Lowest level of a polyomino of 17 squares with repulsive, free and hard walls

· A B C D ·
· E F G · ·
H I J K L M
N O P Q · ·

In the union of these 17 unit squares, a particle has the energy ∫|∇ψ|² + ∮αψ², so that ∂ψ/∂n + αψ = 0 on the boundary. Here α = ∞ (hard, ψ = 0) along the right of D; α = 0 (free, or Neumann) along the right of M; and α = 5 on every other wall. Bound the lowest eigenvalue λ, in the continuum. Also bound s = ∫ψ² over the walls with α = 5, for the normalized ground state.

Bounds are rounded outwards (lower ones down, upper ones up). Gaps and the bounds on s come from the printed numbers.

Along a straight run of squares, the energy per unit probability is at least the lowest level of an interval with the same length and end coefficients.

direction | runs | length | α at the ends | level ≥
along x | ABCD | 4 | 5, ∞ | 0.559
along x | EFG | 3 | 5, 5 | 0.856
along x | HIJKLM | 6 | 0, 5 | 0.064
along x | NOPQ | 4 | 5, 5 | 0.510
along y | AEIO, BFJP, CGKQ | 4 | 5, 5 | 0.510
along y | D, L, M | 1 | 5, 5 | 5.218
along y | HN | 2 | 5, 5 | 1.726

No square's two runs are cheaper than I's, so slicing gives λ ≥ 0.574.

From above, try a piecewise bilinear ψ with these corner values:

 ·  0  2  2  1  0  ·
 ·  2 11 11  2  0  ·
 0  4 16 15  3  0  0
 1  8 13 12  3  0  0
 0  2  3  2  0  ·  ·

Summed over A to Q, ∫|∇ψ|² = (412 + 486 + 364 + 16 + 744 + 124 + 708 + 228 + 484 + 60 + 684 + 54 + 0 + 220 + 454 + 606 + 484)/6 = 3064/3 and ∫ψ² = (700 + 1764 + 742 + 28 + 2820 + 6382 + 2514 + 492 + 4012 + 7086 + 2790 + 108 + 0 + 376 + 1744 + 2328 + 880)/36 = 17383/18. The integral of ψ² is 170/3 where α = 5. So λ ≤ 23484/17383 ≤ 1.351.

Hersch's method gives each shared edge its own number p, and adds p∫ψ² over that edge to the energy on one side and −p∫ψ² on the other, which changes nothing in total. Each square then separates into intervals with these Robin coefficients at their ends (α at walls), and λ is at least the lowest square's level. The table gives each interval's two coefficients and its ground state, with rounded constants and coordinates measured within the square, and adds up the exact levels, each rounded down.

square | x ends: ground state | y ends: ground state | level ≥
A | (5, −0.47): sin(0.915x + 0.18) | (−0.68, 5): sin(0.609(1−y) + 0.12) | 0.837 + 0.371 = 1.208
B | (0.47, 0.43): cos(0.914x − 0.47) | (−0.68, 5): sin(0.609(1−y) + 0.12) | 0.836 + 0.371 = 1.207
C | (−0.43, 2.07): sin(0.692(1−x) + 0.32) | (−0.52, 5): sin(0.855(1−y) + 0.17) | 0.479 + 0.731 = 1.210
D | (−2.07, ∞): sinh(1.99(1−x)) | (5, 5): sin(2.28y + 0.43) | −3.980 + 5.218 = 1.238
E | (5, −0.36): sin(1.03x + 0.20) | (−0.31, 0.68): sin(0.376(1−y) + 0.51) | 1.064 + 0.141 = 1.205
F | (0.36, 0.41): cos(0.850x − 0.40) | (−0.06, 0.68): cos(0.691y + 0.087) | 0.722 + 0.477 = 1.199
G | (−0.41, 5): sin(0.981(1−x) + 0.19) | (−0.16, 0.52): cos(0.497y + 0.31) | 0.962 + 0.246 = 1.208
H | (5, −1.24): sinh(1.06x + 0.22) | (0.4, 5): sin(1.53(1−y) + 0.30) | −1.126 + 2.339 = 1.213
I | (1.24, −0.27): sin(0.690x + 0.51) | (0.47, 0.31): cos(0.853y − 0.50) | 0.476 + 0.726 = 1.202
J | (0.27, 0.44): cos(0.815x − 0.32) | (0.56, 0.06): cos(0.734y − 0.65) | 0.664 + 0.538 = 1.202
K | (−0.44, 2): sin(0.665(1−x) + 0.32) | (0.72, 0.16): cos(0.872y − 0.69) | 0.442 + 0.760 = 1.202
L | (−2, 1.93): cosh(2.00(1−x) + 2.0) | (5, 5): sin(2.28y + 0.43) | −4.006 + 5.218 = 1.212
M | (−1.93, 0): cosh(2.00(1−x)) | (5, 5): sin(2.28y + 0.43) | −4.008 + 5.218 = 1.210
N | (5, −0.74): sin(0.479x + 0.095) | (5, −0.4): sin(0.992y + 0.20) | 0.229 + 0.983 = 1.212
O | (0.74, −0.17): cos(0.610x − 0.88) | (5, −0.47): sin(0.915y + 0.18) | 0.371 + 0.837 = 1.208
P | (0.17, 0.43): cos(0.747x − 0.22) | (5, −0.56): sin(0.802y + 0.16) | 0.557 + 0.643 = 1.200
Q | (−0.43, 5): sin(0.960(1−x) + 0.19) | (5, −0.72): sin(0.526y + 0.10) | 0.921 + 0.277 = 1.198

Hence λ ≥ 1.198, set by Q. Subdividing tightens this. Each row below uses the optimal p on its grid for the lower bound, and Rayleigh–Ritz with piecewise biquadratic functions for the upper one. Graded parts grow as 1:3:5:… from both ends.

parts per side | numbers p | functions | lower | upper | gap/upper | time
1 | 23 | 88 | 1.204 | 1.228 | 2.0% | 10 ms
2 equal | 114 | 312 | 1.213 | 1.225 | 0.98% | 20 ms
4 graded | 500 | 1168 | 1.2204 | 1.2232 | 0.23% | 50 ms
8 graded | 2088 | 4512 | 1.22236 | 1.22310 | 0.061% | 0.2 s
16 graded | 8528 | 17728 | 1.22289 | 1.22309 | 0.016% | 0.9 s

If α = 5 is changed to β, the old ground state shows that the new level is at most 1.22309 + (β − 5)s.

β | lower | upper | hence
2.5 | 1.0233 | 1.0236 | s ≤ 0.0800
4.5 | 1.1967 | 1.1971 | s ≤ 0.0528
5.5 | 1.2449 | 1.2453 | s ≥ 0.0436
7.5 | 1.3084 | 1.3089 | s ≥ 0.0341

The best biquadratic trial state has s = 0.0480, with 25.7% along the bottom of NOPQ, 20.9% along the left of AE, 15.4% along the top of ABCD, 15.2% along the right of G and 22.8% along the other six.